Freezing one spin at a time: a lower bound for an eight-site piece of the triangular lattice in the Hubbard model

The sites, with one orbital each, lie on a triangular grid:

 1   2   3
   4       5
     6   7   8

The 10 nearest-neighbour bonds are 1–2–3, 6–7–8, 1–4, 2–4, 3–5, 4–6, 5–7 and 5–8. The Hamiltonian is H = −t Σ hᵢⱼ + U Σ nᵢ↑nᵢ↓, where hᵢⱼ = Σσ (c†ᵢσ cⱼσ + h.c.) hops along a bond. Here t = −1 and U = 6, so energies are in units of |t|.

We bound E₀, the lowest energy of this finite lattice model with six electrons, from below using only 8×8 matrices.

Bounds are rounded outwards (lower ones down, upper ones up, after a tiny safety margin that can shift even round values), unless marked “about”. Gaps and percentages come from the printed numbers.

The one-electron levels are −2, −1.562, −1 (twice), 0, 1, 2 and 2.562, so six free electrons leave an open shell, with two in the two orbitals at −1. Minimizing the one-body part and the interaction separately gives about −9.12. From above, the best determinant found, with Sᶻ = 1, gives −5.397 and a Lanczos vector of spin 1 over 3136 determinants gives E₀ ≤ −6.110, a correlation energy of 0.713.

Every multiplet has a state with three electrons of each spin. Write H = H↑ + H↓, where H↑ has the up spins' one-body terms and half of the interaction. The down electrons don't move in H↑ (a Falicov–Kimball model), so its minimum is found by freezing them on three sites, raising those by 3, and filling the lowest three levels. H↓ has the same minimum. There are 56 patterns, in 17 symmetry classes, and all were bounded in interval arithmetic in <0.01 s. These are the lowest eight and the highest two. A bond is cut if just one of its ends holds a frozen electron.

frozen on | equivalent patterns | bonds cut | moving electrons there | energy ≥
{1, 2, 3} | 4 | 3 | 0.09 | −3.6268
{1, 3, 6} | 2 | 6 | 0.12 | −3.5515
{2, 3, 6} | 4 | 5 | 0.12 | −3.4711
{1, 3, 8} | 2 | 6 | 0.18 | −3.4614
{1, 2, 8} | 4 | 5 | 0.16 | −3.4394
{1, 3, 4} | 4 | 5 | 0.18 | −3.3808
{1, 2, 4} | 2 | 2 | 0.09 | −3.2317
{2, 3, 4} | 4 | 4 | 0.17 | −3.2177
{2, 5, 6} | 2 | 8 | 0.27 | −3.0538
{2, 4, 5} | 4 | 7 | 0.31 | −2.7983

With {1, 2, 3} frozen, the filled levels are −1.752, −1.132 and −0.743, and the next is 0.684. Before rounding, the filled levels add up to the table's first energy, so E₀ ≥ 2×(−3.6268) = −7.2536. That closes 62% of the distance from −9.12 to the upper bound and leaves 160% of the correlation energy.

Nothing yet makes the frozen and the moving electrons share one density, as the two spins do at Sᶻ = 0 in any multiplet. Adding Σ wᵢ(nᵢ↑ − nᵢ↓) to H↑ and subtracting it from H↓ leaves H unchanged, and keeps the halves mirror images. A moving electron now pays wᵢ and a frozen one −wᵢ. The table gives mean densities per spin and site for the pattern above, each rounded on its own, and tuned values of w, with w₁ = 0.

equivalent sites | frozen | moving | trial state | w
1, 8 | 1/2 | 0.31 | 0.36 | 0
2, 4, 5, 7 | 1/4 | 0.49 | 0.37 | 0.24
3, 6 | 1/2 | 0.22 | 0.39 | 0.03

lowest patterns now | bonds cut | filled levels' sum ≥ | Σw over the pattern | energy ≥
{1, 2, 3} | 3 | −3.1572 | 0.27 | −3.4272
{1, 2, 4} | 2 | −2.9442 | 0.48 | −3.4242
{2, 3, 4} | 4 | −2.9118 | 0.51 | −3.4218
{2, 3, 6} | 5 | −3.0394 | 0.3 | −3.3394
{2, 4, 5} | 7 | −2.5828 | 0.72 | −3.3028
{2, 3, 5} | 4 | −2.7892 | 0.51 | −3.2992

So E₀ ≥ 2×(−3.4272) = −6.8544, and the gap shrinks by 35%, to 104% of the correlation energy. For other U and electron numbers N the same steps give:

U | N | a lowest pattern at w = 0 | bonds cut | E₀ ≥ | with tuned w | E₀ ≤ (determinant)
−4 | 6 | {2, 4, 5} | 7 | −16.999 | −16.830 | −15.472
0.5 | 6 | {1, 3, 8} | 6 | −8.822 | −8.734 | −8.636
2 | 6 | {1, 3, 8} | 6 | −8.074 | −7.806 | −7.265
4 | 6 | {1, 2, 3} | 3 | −7.499 | −7.155 | −6.016
8 | 6 | {1, 2, 3} | 3 | −7.101 | −6.697 | −5.060
16 | 6 | {1, 2, 3} | 3 | −6.815 | −6.413 | −4.611
6 | 2 | {1} | 2 | −4.001 | −3.723 | −3.561
6 | 4 | {1, 2} | 3 | −6.462 | −6.160 | −5.605
6 | 8 | {1, 3, 6, 8} | 8 | −4.836 | −4.416 | −2.653
6 | 10 | {2, 3, 4, 5, 7} | 6 | 3.977 | 4.434 | 6.470
6 | 12 | {1, 2, 4, 5, 7, 8} | 4 | 15.472 | 16.459 | 17.851